Six s and d bosons between the U(5), O(6) and SU(3) limits: the lowest L = 0 level

In the interacting boson model of a nucleus, six bosons occupy one s and five d states. With n_d the number of d bosons, d̃_m = (−1)^m d_(−m) and T_k = [d† × d̃] coupled to rank k,
H = 4 n_d − Q·Q + 5 T₃·T₃, Q = d†s + s†d̃ − 0.4 (√7/2) T₂,
in units of the quadrupole strength. Bound E, the lowest energy with angular momentum L = 0.

After allowing for any numerical error, bounds are rounded outwards (lower ones down, upper ones up), and gaps come from the printed numbers. In the pair matrices, diagonal elements are rounded down, and the others away from zero.

Q = 0.6 Q′ + 0.4 Q″ mixes generators of O(6) and SU(3), so Q·Q = 0.6 Q′·Q′ + 0.4 Q″·Q″ − 0.42 T₂·T₂. In the labels σ of O(6) and τ of O(5), Q′·Q′ = σ(σ + 4) − τ(τ + 3), while Q″·Q″ = C/2 − 3L(L + 1)/8 with the SU(3) Casimir C = λ² + μ² + λμ + 3λ + 3μ, and T₂·T₂ = [4n_d(n_d + 5) − 4τ(τ + 3) + L(L + 1)]/14. Also T₃·T₃ = τ(τ + 3)/2 − L(L + 1)/10. So at L = 0, H = f − 0.6 σ(σ + 4) − 0.2 C, with f = 4.6 n_d + 0.12 n_d² + 2.98 τ(τ + 3), and E is at least the sum of the parts' minima. This L allows τ = 0, 3, 6 with n_d = τ, τ + 2, …, and f is least at n_d = 0, τ = 0. With σ ≤ 6 and C ≤ 12·15 (at λ = 12, μ = 0), E ≥ 0 − 36 − 36 ≥ −72.00. The first two parts both conserve τ, and together are tridiagonal in n_d, since σ(σ + 4) = 6·10 − P†P with P = d̃·d̃ − s². At τ = 0 the diagonal is (−18, −13.12, 2.32, 28.32) and the off-diagonal −0.6·(√300, √336, √108), with no eigenvalue below −28.01. Next, τ = 3 has none below 34.03 and τ = 6 none below 156.84. So E ≥ −28.01 − 36 ≥ −64.01.

H is also a sum over 15 pairs, once one-body terms are shared among 5 partners. On the pair states (s², d²) of spin 0, (sd, d²) of spin 2 and d² of spin 4, the pair Hamiltonian, rounded so that its lowest eigenvalues can only fall, is [−2, −4.4722; −4.4722, −10.672], [−1.056, 1.4967; 1.4967, 12.008] and 4.728, with lowest eigenvalues ≥ −12.5651, −1.2253 and 4.728. So E ≥ 15·(−12.5651) ≥ −188.48. Fixing ⟨L·L⟩ = 0 gives −88.92. That optimum is no state, since its unrounded moments give ⟨|d†s − s†d̃|²⟩ ≈ −32 and ⟨T₃·T₃⟩ ≈ −7.2.

Squares of one-body operators can't be negative, so they can be subtracted from H first, as can any multiple of L·L, which vanishes in this sector. The best choice, rounded, is O₁†·O₁ + 5.46 T₃·T₃ + 0.416 L·L, with O₁ = −0.24 d†s + 0.45 s†d̃ + 0.07 (√7/2) T₂. The pair matrices become [−2.1152, −3.9892; −3.9892, 5.4504], [−3.444, 1.4692; 1.4692, 1.6312] and −3.8374, with lowest eigenvalues ≥ −3.83, −3.8387 and −3.8374. So E ≥ 15·(−3.8387) ≥ −57.59. Unrounded, the bound is −57.51. Reoptimized, it falls to −57.92 without the squares of rank 2 and −65.36 without T₃·T₃, while any other one kind can be left out to these digits.

The lowest L = 0 states of the three symmetry limits, and diagonalization (48 states), give upper bounds. The relaxations' moments are uncertified.
source | bound on E | ⟨n_d⟩ | ⟨n_d²⟩ | ⟨Q·Q⟩ | ⟨T₃·T₃⟩
U(5) vibrator | ≤ −29.99 | 0 | 0 | 30.00 | 0
O(6) γ-soft rotor | ≤ −52.79 | 2.14 | 6.43 | 61.37 | 0.00
SU(3) rotor | ≤ −31.34 | 3.64 | 14.81 | 62.05 | 3.23
diagonalization | ≤ −54.49 | 1.82 | 5.14 | 62.42 | 0.13
with squares (30 ms) | ≥ −57.51 | 2.07 | 6.92 | 65.79 | 0.00
pairs and L·L (20 ms) | ≥ −88.92 | 3.58 | 21.50 | 67.41 | −7.17
So −57.51 ≤ E ≤ −54.49, with the lower bound from the unrounded squares, which aren't printed. Relative to the quadrupole energy 62.42, the gaps are 28% for the separate Casimirs, 15% for the tridiagonal bound, 55% for pairs with ⟨L·L⟩ fixed and 4.8% with squares.

Two lower bounds and the upper bound, for even L up to 8:
L | tridiagonal | with squares | E ≤
0 | −64.01 | −57.51 | −54.49
2 | −52.06 | −54.91 | −43.08
4 | −35.85 | −47.22 | −27.41
6 | −15.41 | −30.18 | −7.96
8 | 9.21 | −4.94 | 14.99
E(2) − E(0) lies between 2.43 and 14.43, and the ratio [E(4) − E(0)]/[E(2) − E(0)] between 1.50 and 11.15.